Certifying the spin gap of a C₁₂H₁₂ non-Kekulé diradical with one hexagon in the Pariser–Parr–Pople model

The molecule is C₁₂H₁₂, with the SMILES [CH2]C(=C)C=Cc1cccc([CH2])c1. Its 12 carbons, numbered in that order, have one π orbital each, and the 12 bonds are 1–2–3, 4–5–…–11, 2–4, 6–12 and 10–12. The Hamiltonian is H = −t Σ hᵢⱼ + U Σ nᵢ↑nᵢ↓ + Σ Vᵢⱼ(nᵢ − 1)(nⱼ − 1), where hᵢⱼ = Σσ (c†ᵢσ cⱼσ + h.c.) hops along a bond. Here t = 2.4 eV and U = 11.26 eV. The geometry is idealized as flat, with bonds of 1.4 Å, regular rings, radial bonds from the rings and 120° angles in the chains; 1–2–4–5, 2–4–5–6 and 4–5–6–12 are trans. The last sum has each pair of atoms once. At r Å apart, Vᵢⱼ is Ohno's form U/√(1 + (Ur/14.4)²) rounded to 0.01 eV, which at the shortest distances gives 7.59 eV at 1.40 Å, 5.25 eV at 2.425 Å and 4.68 eV at 2.80 Å.

For 12 π electrons in this finite lattice model, E(S) is the lowest energy with total spin S. Which spin lies lowest, and by how much?

Bounds are rounded outwards (lower ones down, upper ones up). Gaps and ratios come from the rounded numbers.

The Hückel levels are ±5.326, ±4.462, ±3.394, ±2.740, ±1.348 and 0 (twice) eV, so 12 free electrons leave an open shell, with two in the two orbitals at 0 eV. That level is spanned by |1⟩ − |3⟩ and |7⟩ − |9⟩ + 2|11⟩ − |12⟩, which share no atom. Atoms 1, 3, 4, 6, 8 and 10 form one sublattice, against six in the other, so Ovchinnikov's rule suggests S = 0. The table has the first four of the seven possible spins.

S | multiplets | free electrons | E(S) ≤ (Lanczos vector)
0 | 226,512 | −34.54 | −24.8245
1 | 382,239 | −34.54 | −24.8010
2 | 196,625 | −31.84 | −22.8322
3 | 44,044 | −26.36 | −18.7285

The trial states suggest Δ = E(1) − E(0) ≈ 0.0235 eV, but a positive lower bound on Δ needs a lower bound on E(1) above −24.8245 eV. We minimize ⟨H⟩ over moments for which ⟨A†B⟩ is a positive semidefinite matrix, and verify the dual solution in interval arithmetic. The sector enters as ⟨A†Z⟩ = 0 for Z = Σnᵢ − 12 and the total Sᶻ − S and S⁺, which annihilate a multiplet's top state. Moments are averaged over particle–hole conjugation. Rung 0 draws A and B from 1, cᵢσ, nᵢ, nᵢ↑nᵢ↓, cᵢ↑cᵢ↓ and the spins Sᵢ, and each later rung adds a family, all together with adjoints, spin-rotated images and i ↔ j.

rung | added | moments | seconds | E(0) ≥ | E(1) ≥ | Δ ≥ | Δ ≤
0 | – | 312 and 552 | 0.6 | −34.5402 | −34.5402 | −9.7157 | 9.7392
1 | nᵢ↓cᵢ↑ on the 12 atoms | 408 and 750 | 1.2 | −29.7740 | −29.3332 | −4.5087 | 4.9730
2 | c†ᵢσ cⱼσ′ and cᵢσ cⱼσ′ on the 12 bonds | 879 and 1869 | 8.6 | −26.5324 | −26.1668 | −1.3423 | 1.7314
3 | Sᶻᵢcⱼ↑ + S⁻ᵢcⱼ↓ on the 12 bonds | 1221 and 2553 | 15 | −25.9210 | −25.7878 | −0.9633 | 1.1200
4 | nᵢcⱼ↑ on the 12 bonds | 1767 and 3660 | 38 | −25.5986 | −25.4605 | −0.6360 | 0.7976

No rung proves Δ > 0: the last leaves 0.6595 eV between the bounds on E(1), which is 28 times the expected gap. The differences of each rung's two lower bounds, 0.4408, 0.3656, 0.1332 and 0.1381 eV from rung 1 on, are only estimates. At rung 2, a rotation-invariant mixture with only ⟨S²⟩ ≥ 2 has 879 moments and gives E(1) ≥ −26.5288 eV, a loss of 0.3620 eV. Keeping Sᶻ = 1 but dropping the condition on S⁺ gives −26.2039 eV, a loss of 0.0371 eV.

Some uncertified moments at rung 4, beside the trial states', are:

moment | S = 0, optimum | S = 0, trial | S = 1, optimum | S = 1, trial
⟨Sᶻ₁⟩ | 0.000 | 0.000 | 0.273 | 0.291
⟨Sᶻ₂⟩ | 0.000 | 0.000 | −0.054 | −0.065
⟨Sᶻ₃⟩ | 0.000 | 0.000 | 0.266 | 0.282
⟨Sᶻ₄⟩ | 0.000 | 0.000 | 0.021 | 0.010
⟨Sᶻ₅⟩ | 0.000 | 0.000 | −0.009 | −0.019
⟨Sᶻ₆⟩ | 0.000 | 0.000 | −0.010 | −0.025
⟨Sᶻ₇⟩ | 0.000 | 0.000 | 0.072 | 0.074
⟨Sᶻ₈⟩ | 0.000 | 0.000 | −0.019 | −0.032
⟨h₁₂⟩ | 1.197 | 1.216 | 1.200 | 1.220
⟨h₂₃⟩ | 1.206 | 1.238 | 1.215 | 1.243
⟨h₂₄⟩ | 0.819 | 0.707 | 0.784 | 0.690
⟨h₄₅⟩ | 1.556 | 1.621 | 1.553 | 1.636
⟨h₅₆⟩ | 0.826 | 0.717 | 0.823 | 0.698
⟨h₆₇⟩ | 1.124 | 1.155 | 1.122 | 1.163
⟨h₆,₁₂⟩ | 1.198 | 1.227 | 1.193 | 1.232
⟨h₇₈⟩ | 1.255 | 1.252 | 1.260 | 1.253
electrons per orbital at −2.740 | 1.938 | 1.933 | 1.933 | 1.933
electrons per orbital at −1.348 | 1.881 | 1.861 | 1.835 | 1.872
electrons per orbital at 0.000 | 1.000 | 1.000 | 1.000 | 1.000
electrons per orbital at 1.348 | 0.119 | 0.139 | 0.165 | 0.128

For the plain Hubbard model on the same graph, in units of t, the first rungs give these lower bounds on Δ.

model | E(0) ≤ | E(1) ≤ | difference | rung 1 | rung 2 | rung 3
Hubbard, U = 1t | −11.838 | −11.834 | 0.004 | −0.153 | −0.150 | −0.064
Hubbard, U = 2t | −9.720 | −9.709 | 0.011 | −0.466 | −0.436 | −0.172
Hubbard, U = 4t | −6.686 | −6.667 | 0.019 | −0.953 | −0.873 | −0.348